Bounds on the lowest ²Σ⁺ and ⁴Π levels of BLi⁵⁺ at R = 1.5 bohr

Three electrons move in the continuum around fixed nuclei: B and Li are a distance R apart, where R = 1.5. In atomic units Ĥ = h₁ + h₂ + h₃ + 1/r₁₂ + 1/r₁₃ + 1/r₂₃, with h = −∇²/2 − 5/r_B − 3/r_Li. Energies omit the nuclear repulsion, 15/1.5 = 10. The point group is C∞v, of whose rotations about the z axis only multiples of 45° are used to sort the states. In each of the sectors ²Σ⁺ (totally symmetric) and ⁴Π (transforming like x), the levels are E₀ ≤ E₁ ≤ …, with each multiplet counted once. Enclose E₀.

Bounds are rounded outwards (lower ones and ρ down, upper ones up). Percentage gaps come from the printed numbers.

The simplest bound unites the centres. With the hydrogen-like g_A = −∇²/2 − 8/r_A, h = (5/8)g_B + (3/8)g_Li, so dropping the repulsion and filling each g's shells gives at least −72 for doublets (1s² 2s) and −48 for quartets (1s 2s 2p). The states of h below −1.66 are counted by the eigenvalues above 1 of its Birman–Schwinger kernel. Expanding that in 1300 Sturmians, with a bound on the rest, shows that eigenvalue number 28 is at most 0.972, so there are only 27: 9×σ + 5×π + 3×δ + φ. Gaussian orbitals |i⟩ approximate those, and 2×π + 4×σ more allow for correlation. Bounds on their residuals prove h ≥ Σ eᵢ|i⟩⟨i| − 1.66(1 − P), where P projects on all 35. These are the main ones used below, with their radius about the centre of charge, their mean inverse distance from each kind of centre (which shows where they sit) and their e:

orbital | √⟨r²⟩ | ⟨1/r_B⟩ | ⟨1/r_Li⟩ | e
1σ | 0.652 | 5.00 | 0.67 | −14.513
2σ | 0.999 | 0.77 | 2.88 | −7.954
1π | 1.10 | 1.26 | 0.70 | −5.056
3σ | 0.984 | 1.32 | 1.30 | −5.040
4σ | 1.5 | 1.32 | 0.49 | −4.557
2π | 1.5 | 0.76 | 0.91 | −3.545
5σ | 1.9 | 0.56 | 0.88 | −3.285
1δ | 1.8 | 0.66 | 0.56 | −2.872
3π | 2.3 | 0.63 | 0.45 | −2.593
4π | 2.2 | 0.56 | 0.58 | −2.147
1φ | 2.7 | 0.43 | 0.40 | −1.815

Without repulsion a configuration has its bare energy, the sum of its e. Bazley's projection restores part of the repulsion: by Cauchy–Schwarz, 1/r₁₂ is at least the operator that is (Q r₁₂ Q)⁻¹ on a set Q of orbital pairs and 0 elsewhere. One use of it is to split Ĥ into pairs, as half the sum of hᵢ + hⱼ + 2/rᵢⱼ. Each term is then above −21.039 (³Σ⁺) as a triplet and −23.849 (¹Σ⁺) as a singlet. That gives (3/4)(−21.039 − 23.849) ≥ −33.666 for doublets, which have on average 3/2 pairs of each kind, and (3/2)(−21.039) ≥ −31.559 for quartets, whose three pairs are all triplets. With the three projected repulsions kept together, a state with an electron outside P is only known to lie above the other two electrons' bound plus that electron's −1.66. That is a ceiling on the bounds, at −26.351 − 1.66 = −28.011 for doublets and −21.743 − 1.66 = −23.403 for quartets. With all pairs in Q, the sectors with the lowest bounds are:

sector | lowest configuration | bare | configurations | E₀ ≥
²Σ⁺ | (1σ)² 2σ | −14.513 − 14.513 − 7.954 = −36.980 | 1687 | −32.866
²Π | (1σ)² 1π | −14.513 − 14.513 − 5.056 = −34.082 | 2364 | −29.452
²Δ | (1σ)² 1δ | −14.513 − 14.513 − 2.872 = −31.898 | 1758 | −28.079
²Φ | (1σ)² 1φ | −14.513 − 14.513 − 1.815 = −30.841 | 1204 | ceiling
⁴Π | 1σ 2σ 1π | −14.513 − 7.954 − 5.056 = −27.523 | 1102 | −25.082
⁴Σ⁺ | 1σ 2σ 3σ | −14.513 − 7.954 − 5.040 = −27.507 | 682 | −24.982
⁴Δ | 1σ 2σ 1δ | −14.513 − 7.954 − 2.872 = −25.339 | 800 | −23.512
⁴Σ⁻ | 1σ (1π)² | −14.513 − 5.056 − 5.056 = −24.625 | 539 | ceiling
⁴Φ | 1σ 2σ 1φ | −14.513 − 7.954 − 1.815 = −24.282 | 546 | ceiling

The next bare energies in ²Σ⁺ are (1σ)² 3σ at −34.066, (1σ)² 4σ at −33.583 and (1σ)² 5σ at −32.311. The next bare energies in ⁴Π are 1σ 2σ 2π at −26.012, 1σ 2σ 3π at −25.060 and 1σ 2σ 4π at −24.614. With Q limited to pairs of the lowest orbitals (17 s in all), the ceiling and the first two levels' bounds are:

orbitals | ²Σ⁺ ceiling | E₀ ≥ | E₁ ≥ | ⁴Π ceiling | E₀ ≥ | E₁ ≥
2 | −28.398 | −33.329 | −31.779 | −23.448 | −26.845 | −25.334
4 | −28.393 | −33.323 | −31.774 | −23.448 | −25.334 | −25.272
5 | −28.358 | −33.255 | −31.256 | −23.428 | −25.314 | −25.252
8 | −28.317 | −33.211 | −29.943 | −23.424 | −25.197 | −24.358
13 | −28.311 | −33.195 | −29.843 | −23.419 | −25.165 | −24.004
18 | −28.292 | −33.172 | −29.785 | −23.416 | −25.159 | −23.972
27 | −28.289 | −33.166 | −29.781 | −23.415 | −25.149 | −23.957
31 | −28.244 | −33.105 | −29.684 | −23.407 | −25.122 | −23.946
35 | −28.011 | −32.866 | −29.410 | −23.403 | −25.082 | −23.918

For a normalized ψ of K symmetrized correlated Gaussians, λ = ⟨Ĥ⟩ is an upper bound and r = (Ĥ − λ)ψ is the residual. If λ < ρ ≤ E₁, then (Ĥ − E₀)(Ĥ − ρ) ≥ 0, which gives Temple's E₀ ≥ λ − ‖r‖²/(ρ − λ). Even with half its kinetic energy, h is certified to stay above −30. So with T the electrons' kinetic energy and any s > 0, Ĥ + c ≥ (T + s)/2 for c = 90 + s/2. Dividing the product by Ĥ + c discounts the residual's short wavelengths, and gives the weighted bound E₀ ≥ λ − μ(ρ + c)/(ρ − λ) for a certified μ ≥ 2⟨r|(T + s)⁻¹|r⟩. Both norms are rounded up far enough to cover the rounding of λ.

²Σ⁺ has ρ = −29.41, s = 20 and c = 100:

K | λ | ‖r‖² | μ | Temple's bound | weighted bound | seconds
4 | −32.157 | 231 | 0.641 | −116.3 | −48.629 | 0.1
8 | −32.445 | 170 | 0.214 | −88.5 | −37.423 | 0.2
16 | −32.525 | 106 | 0.0607 | −66.6 | −33.901 | 0.6
32 | −32.549 | 49.6 | 0.0134 | −48.4 | −32.851 | 1.6
64 | −32.5548 | 24.2 | 0.00250 | −40.26 | −32.6110 | 5.3
128 | −32.5558 | 12.2 | 0.000480 | −36.44 | −32.5666 | 17
256 | −32.55604 | 6.29 | 8.40×10⁻⁵ | −34.56 | −32.55793 | 63

In the last row ρ − λ = 3.14604, so the weighted bound subtracts 8.40×10⁻⁵·70.59/3.14604 ≤ 0.00189.

⁴Π has ρ = −23.918, s = 20 and c = 100 (its Gaussians also reach ⁴Φ, which Bazley's bound puts above −23.403):

K | λ | ‖r‖² | μ | Temple's bound | weighted bound | seconds
4 | −24.567 | 148 | 0.515 | −252.7 | −84.941 | 0.2
8 | −24.871 | 105 | 0.195 | −135.1 | −40.439 | 0.4
16 | −24.974 | 74.4 | 0.0801 | −95.5 | −30.745 | 1.2
32 | −25.018 | 43.4 | 0.0263 | −64.5 | −26.838 | 2.9
64 | −25.029 | 23.6 | 0.00733 | −46.3 | −25.531 | 8.1
128 | −25.032 | 16.3 | 0.00185 | −39.7 | −25.159 | 30
256 | −25.0332 | 8.37 | 0.000490 | −32.54 | −25.0667 | 120

In the last row ρ − λ = 1.1152, so the weighted bound subtracts 0.000490·76.082/1.1152 ≤ 0.0335.

Here are the lower bounds together. In brackets is each one's gap to the best upper bound, relative to the ionization energy (the ion's ground energy, from a separate trial function, less this level's upper bound: −26.053 + 32.556 = 6.503 for ²Σ⁺) and the mean electron repulsion (2.359 for ⁴Π).

method | ²Σ⁺ | ⁴Π
united centres | −72 (607%) | −48 (974%)
bare | −36.980 (68%) | −27.523 (106%)
pairs | −33.666 (17%) | −31.559 (277%)
Bazley, 35 orbitals | −32.866 (4.8%) | −25.082 (2.1%)
Temple | −34.56 (31%) | −32.54 (318%)
weighted | −32.55793 (0.029%) | −25.0667 (1.4%)
E₀ ∈ | [−32.55793, −32.55604] | [−25.0667, −25.0332]

⁴Π − ²Σ⁺ is in [7.48934, 7.52473], and the first row whose bound on ⁴Π proves that order is "bare". Adding 10 for the centres puts ²Σ⁺ above −22.558, at least 3.914 above separated ground-state B³⁺ + Li²⁺ (at most −(5 − 5/16)² − 9/2 ≤ −26.472, by a screened 1s² trial function). The lowest doublet is ²Σ⁺, as the same methods give ²Π ≥ −29.452, ²Δ ≥ −28.079 and at least −28.011 in every other sector. The lowest quartet is ⁴Π, as the same methods give ⁴Σ⁺ ≥ −24.982, ⁴Δ ≥ −23.512 and at least −23.403 in every other sector. The last trial functions have these means, which are not bounds (Σ runs over the electrons or their pairs, and equivalent centres are averaged):

state | kinetic energy | r₁₂ | Σ1/rᵢⱼ | Σ1/r_B | Σ1/r_Li
²Σ⁺ | 26.626 | 1.19 | 4.213 | 10.078 | 4.335
⁴Π | 19.315 | 1.49 | 2.359 | 6.765 | 4.293